Classical Heisenberg spins on the trellis lattice, with J₁, J₂, J₂′, J₅ and J₆

The infinite trellis lattice has sites (0,0), (0,1), repeated with periods (2,0) and (1,2), with metric R² = x² + 3y². Each site has a classical unit vector S in three dimensions, and H = Σ J Sᵢ·Sⱼ, counting each pair once, with couplings labelled by symmetry class.

class | R² | example | pairs per site
1 | 3 | (0,0) to (0,1) | 1/2
2 | 4 | (1,−1) to (0,0) | 1
2′ | 4 | (0,0) to (2,0) | 1
5 | 13 | (0,0) to (1,2) | 2
6 | 16 | (0,0) to (4,0) | 1

Bound the ground-state energy per site, E₀, for (J₁, J₂, J₂′, J₅, J₆) = (−12, −7, −10, 3, 5), (−10, 1, −7, −7, 7), (−8, −5, −6, 4, 1) and (20, −5, −10, −4, 1).

Decimal bounds are rounded outwards (lower ones down, upper ones up). The field that saturates the spins is rounded up, and gaps come from the printed bounds.

The Luttinger–Tisza method relaxes |S| = 1 on every site to ⟨|S|²⟩ = 1 on average. The energy is then a quadratic form in Fourier modes, so E₀ ≥ min λ(k), where λ is the lowest eigenvalue of Λ = ½ Σ J e^(ik·r), summed over the separations r from one sublattice to another. Here k·r = ux + vy, and the sublattices are those of (0,0) and (0,1). The nonzero upper entries are
Λ₁₁ = Λ₂₂ = J₂′ cos 2u + 2J₅ cos u cos 2v + J₆ cos 4u
Λ₁₂ = (1/2)J₁ e^(iv) + (1/2)J₂(e^(i(u−v)) + e^(i(−u−v)))

Symmetric points of the zone, with some exact eigenvalues, are:
k₁ = (0°, 0°): (2J₂′ + 4J₅ + 2J₆ − J₁ − 2J₂)/2, (J₁ + 2J₂ + 2J₂′ + 4J₅ + 2J₆)/2
k₂ = (0°, 90°): (J₁ − 2J₂ + 2J₂′ − 4J₅ + 2J₆)/2, (2J₂ + 2J₂′ + 2J₆ − J₁ − 4J₅)/2
k₃ = (90°, 45°): (2J₆ − J₁ − 2J₂′)/2, (J₁ − 2J₂′ + 2J₆)/2

For (−12, −7, −10, 3, 5), in terms of each class's mean C = ⟨Sᵢ·Sⱼ⟩, the energy per site is E = −6C₁ − 7C₂ − 10C₂′ + 6C₅ + 5C₆ ≥ −34. A squared sum of the spins a, b, c, … of a cluster is never negative, and averaging it over the cluster's symmetry images constrains these means. Brackets give the classes of its pairs. Elaborate squares can do better than simple ones, but are listed only where they match the best bound from λ.
On the 4-site cluster a (0,0), b (0,1), c (−1,2), d (1,2) [ab in class 1; bc, bd in 2; cd in 2′; ac, ad in 5], L₁ = ⟨|a − 2b + c + d|²⟩ = 7 − 4C₁ − 8C₂ + 2C₂′ + 4C₅ ≥ 0.
On the straight row a (−2,0), b (0,0), c (2,0) [ab, bc in 2′; ac in 6], ⟨|2b − a − c|²⟩ = 6 − 8C₂′ + 2C₆, so L₂ = 3 − 4C₂′ + C₆ ≥ 0.
On (0,0), (0,1), (1,2) [ab in 1; bc in 2; ac in 5], L₃ = ⟨|a − b + c|²⟩ = 3 − 2C₁ − 2C₂ + 2C₅ ≥ 0.
On the sites of L₂, L₄ = ⟨|a − b + c|²⟩ = 3 − 4C₂′ + 2C₆ ≥ 0. So E + 137/8 = (1/4)L₁ + (1/4)L₂ + (5/2)L₃ + (19/8)L₄ ≥ 0.
In floating point, λ = −12, −12, 9 at the symmetric points. The least found is −16.2730, at k = (27°, 55.1°). A grid of N steps along each reciprocal period misses at most B(2π/N)²/8, where B sums bounds on Λ's second derivatives in those phases. With B = 717/16, the grids N = 8, 64, 8192 (refined only where needed, in interval arithmetic) have the least λ = −16.1297, −16.2588, −16.27299, and so prove E₀ ≥ −19.6, −16.313, −16.2730.
Coplanar spins at azimuth k·r + φ on the site at r (one φ for each sublattice), with k = (27°, 55.1°), φ = (0°, 1.6°), all at polar angle 90° (as whenever none is given), have C = (0.549023, 0.529991, 0.587785, −0.307663, −0.309017) and E ≤ −16.2729. So −16.2730 ≤ E₀ ≤ −16.2729. Relative to the size of the upper bound, the gaps were 109% (bonds), 5.2% (squares) and 0.00061% (Luttinger–Tisza, all from the grid and rounding). The lower bound used only ⟨|S|²⟩ = 1, so it holds for every mode. The uniform mode has eigenvalue −12, so at magnetization M, E ≥ −16.2730 + 4.273M², and a field h ≥ 8.55, which adds −hM, saturates the spins.

For (−10, 1, −7, −7, 7), E = −5C₁ + C₂ − 7C₂′ − 14C₅ + 7C₆ ≥ −34.
On the sites of L₁, L₅ = ⟨|b + c + d − 2a|²⟩ = 7 − 4C₁ + 4C₂ + 2C₂′ − 8C₅ ≥ 0.
On (1,−2), (0,0), (2,0) [bc in 2′; ab, ac in 5], ⟨|b + c − 2a|²⟩ = 6 + 2C₂′ − 8C₅, so L₆ = 3 + C₂′ − 4C₅ ≥ 0. So E + 195/8 = (21/8)L₄ + (1/4)L₅ + 3L₆ + 4(1 − C₁) + (7/4)(1 + C₆) ≥ 0.
Here λ = −18, 8, 9 at the symmetric points. The least found is −23.4383, at k = (33.5°, 0°). With B = 465/8, the grids N = 8, 64, 8192 have the least λ = −21.1924, −23.4376, −23.43827, and so prove E₀ ≥ −25.7, −23.508, −23.4383.
Coplanar spins with k = (33.5°, 0°), φ = (0°, 0°) have C = (1, 0.833886, 0.390731, 0.833886, −0.694658) and E ≤ −23.4382. So −23.4383 ≤ E₀ ≤ −23.4382. The gaps were 45% (bonds), 4.0% (squares) and 0.00043% (Luttinger–Tisza, all from the grid and rounding).

For (−8, −5, −6, 4, 1), E = −4C₁ − 5C₂ − 6C₂′ + 8C₅ + C₆ ≥ −24.
On the sites of L₃, ⟨|a − b + 2c|²⟩ = 6 − 2C₁ − 4C₂ + 4C₅, so L₇ = 3 − C₁ − 2C₂ + 2C₅ ≥ 0.
On the sites of L₁, L₈ = ⟨|2a − b + c + d|²⟩ = 7 − 4C₁ − 4C₂ + 2C₂′ + 8C₅ ≥ 0. So E + 59/4 = L₂ + L₇ + (3/4)L₈ + (7/2)(1 − C₂′) ≥ 0.
Here λ = −6, −14, 3 at the symmetric points. The least found is −14.4500, at k = (0°, 75.2°). With B = 417/16, the grids N = 8, 64, 8192 have the least λ = −14.2228, −14.4477, −14.4500, and so prove E₀ ≥ −16.3, −14.480, −14.4501.
Coplanar spins with k = (0°, 75.2°), φ = (0°, 22.7°) have C = (−0.13744, 0.60876, 1, −0.86949, 1) and E ≤ −14.4499. So −14.4501 ≤ E₀ ≤ −14.4499. The gaps were 66% (bonds), 2.1% (squares) and 0.0014% (Luttinger–Tisza, all from the grid and rounding).

For (20, −5, −10, −4, 1), E = 10C₁ − 5C₂ − 10C₂′ − 8C₅ + C₆ ≥ −34.
On the sites of L₃, L₉ = ⟨|a + b − c|²⟩ = 3 + 2C₁ − 2C₂ − 2C₅ ≥ 0.
On the sites of L₃, ⟨|2a + b − c|²⟩ = 6 + 4C₁ − 2C₂ − 4C₅, so L₁₀ = 3 + 2C₁ − C₂ − 2C₅ ≥ 0. So E + 23 = L₂ + L₉ + 3L₁₀ + 2(1 + C₁) + 6(1 − C₂′) ≥ 0.
Here λ = −22, −16, 1 at the symmetric points. The least found is −177/8, at k = (0°, 15.4°). With B = 511/16, the grids N = 8, 64, 8192 have the least λ = −22.0250, −22.1223, −177/8, and so prove E₀ ≥ −24.5, −22.161, −22.1251.
Coplanar spins with k = (0°, 15.4°), φ = (0°, 140.5°) have C = (−0.91283, −0.57501, 1, 0.85896, 1) and E ≤ −22.1249. So −22.1251 ≤ E₀ ≤ −22.1249. The gaps were 54% (bonds), 4.0% (squares) and 0.00090% (Luttinger–Tisza, all from the grid and rounding).